Rydberg blockade on an 18-site patch of the triangular lattice, at detuning Δ = 1

18 atoms sit on a triangular grid of spacing 1 (dots are empty):
   .   .   1   .   .
 .   .   2   3   .   .
   .   .   4   5   .
 .   6   7   8   .   .
   9  10  11  12  13
14  15   .  16  17  18
A radius of 1.9 blockades 54 pairs. No such pair may be doubly excited. In units of half the Rabi frequency, H = −Σ σˣᵢ − Δk on the allowed configurations, where k counts excited atoms and Δ = 1. Bound the lowest energy E₀.

Bounds, including those on Hψ/ψ, ⟨k⟩ and the cliques' levels, are rounded outwards (lower ones down, upper ones up). Widths come from the printed bounds.

Keeping the blockade only inside the cliques {1,2}, {3,5,8}, {4,6,7,11}, {9,10,14,15}, {12,13,17,18}, {16} enlarges the space, which can only lower the energy. Each clique is then a superatom whose drive grows as √size, with lowest level −(1 + √(1 + 4×4))/2 > −2.562, −(1 + √(1 + 4×3))/2 > −2.303, −(1 + √(1 + 4×2))/2 = −2 and −(1 + √(1 + 4×1))/2 > −1.619, so E₀ ≥ −3×2.562 − 2.303 − 2 − 1.619 = −13.608.

Off-diagonal elements are ≤ 0, so E₀ ≥ min Hψ/ψ for any ψ > 0 (Barta). The N(k) configurations with k excitations leave at most F(k) atoms free to be excited. Take ψ = 0.77ᵏ. Then Hψ/ψ (last column) is lowest for an excited set that leaves the most free:
k | N | such a set | its free atoms | F | −k/0.77 − k − 0.77F ≥
0 | 1 | {} | {1…18} | 18 | −13.86
1 | 18 | {1} | {5…18} | 14 | −13.08
2 | 99 | {1,5} | {6,9,10,11,13…18} | 10 | −12.3
3 | 200 | {1,5,18} | {6,9,10,11,14,15,16} | 7 | −12.29
4 | 120 | {1,5,6,14} | {13,16,17,18} | 4 | −12.28
5 | 24 | {1,5,6,14,16} | {18} | 1 | −12.27
6 | 1 | {1,5,6,14,16,18} | {} | 0 | −13.8
So this ψ gives E₀ ≥ −13.86. From above, ψ = 0.7ᵏ weights the rows by N×0.49ᵏ ≈ 1, 8.82, 23.8, 23.5, 6.92, 0.678, 0.0138. The unrounded weights give ⟨k⟩ ≥ 2.4423, so E₀ ≤ −(1 + 2/0.7)⟨k⟩ ≤ −9.42.

Now let ψ be any function of k. Barta gives E₀ ≥ −12.35 if every ratio r(k) = ψ(k+1)/ψ(k) has F(k)r(k) ≤ 12.35 − k − k/r(k−1). Rounding each down:
  r(0) = 12.35/18 → 0.6861
  r(1) = (12.35 − 1 − 1/0.6861)/14 → 0.7066
  r(2) = (12.35 − 2 − 2/0.7066)/10 → 0.7519
  r(3) = (12.35 − 3 − 3/0.7519)/7 → 0.7657
  r(4) = (12.35 − 4 − 4/0.7657)/4 → 0.7815
  r(5) = (12.35 − 5 − 5/0.7815)/1 → 0.952
and finally 12.35 − 6 − 6/0.952 ≈ 0.047 ≥ 0. This is a tridiagonal eigenproblem with squared off-diagonals (k+1)F(k) = 18, 28, 30, 28, 20, 6. Rayleigh's upper bound replaces F(k) by its mean (k+1)N(k+1)/N(k), giving 18, 2²×99/18 ≈ 22.0, 3²×200/99 ≈ 18.2, 4²×120/200 ≈ 9.60, 5²×24/120 ≈ 5.00, 6²×1/24 ≈ 1.50.

Or each excited atom brings its own factor:
atoms | neighbours | factor | true occupation ≈
1, 14, 18 | 1: {2,3,4} | 0.98 | 0.56
2, 13, 15 | 2: {1,3,4,5,7} | 0.59 | 0.04
3, 9, 17 | 3: {1,2,4,5,8} | 0.59 | 0.04
5, 6, 16 | 5: {2,3,4,7,8,12} | 0.98 | 0.44
4, 10, 12 | 4: {1,2,3,5,6,7,8,11} | 0.33 | 0.01
7, 8, 11 | 7: {2,4,5,6,8…12} | 0.59 | 0.05
Of the 463 configurations, none is worse than the first of these three:
  none excited, all free: −6×0.98 − 9×0.59 − 3×0.33 ≥ −12.180
  {1,5,9,11,13} excited, none free: −5 − 2/0.98 − 3/0.59 ≥ −12.126
  {1,5,6,14,16,18} excited, none free: −6 − 6/0.98 ≥ −12.123
So E₀ ≥ −12.180, against −13.86 with one factor.

Barta's and Rayleigh's bounds, each optimized separately, with parameters counted after symmetry and widths relative to the 4.2682 that driving provably gains below −6:
  ψ(k), from the two tridiagonal eigenvalues (6 parameters): [−12.3488, −9.5322], 66%
  a factor per excited atom (6 parameters): [−12.1433, −10.2019], 45%
  × a function of k (11 parameters): [−11.3196, −10.2236], 26%
  × a factor per free atom (16 parameters): [−10.4878, −10.2623], 5.3%
  × pair factors at distance 2 in the blockade graph (34 parameters, 0.2 s): [−10.3354, −10.2668], 1.6%
  eigenvector (all 463 configurations): [−10.2683, −10.2682]

Eigenvectors also give E₀ ≥ −9.4749 at Δ = 0.75 and −11.1863 at 1.25. By concavity in Δ, the ground state's ⟨k⟩ lies between 4(10.2682 − 9.4749) = 3.1732 and 4(11.1863 − 10.2682) = 3.6724.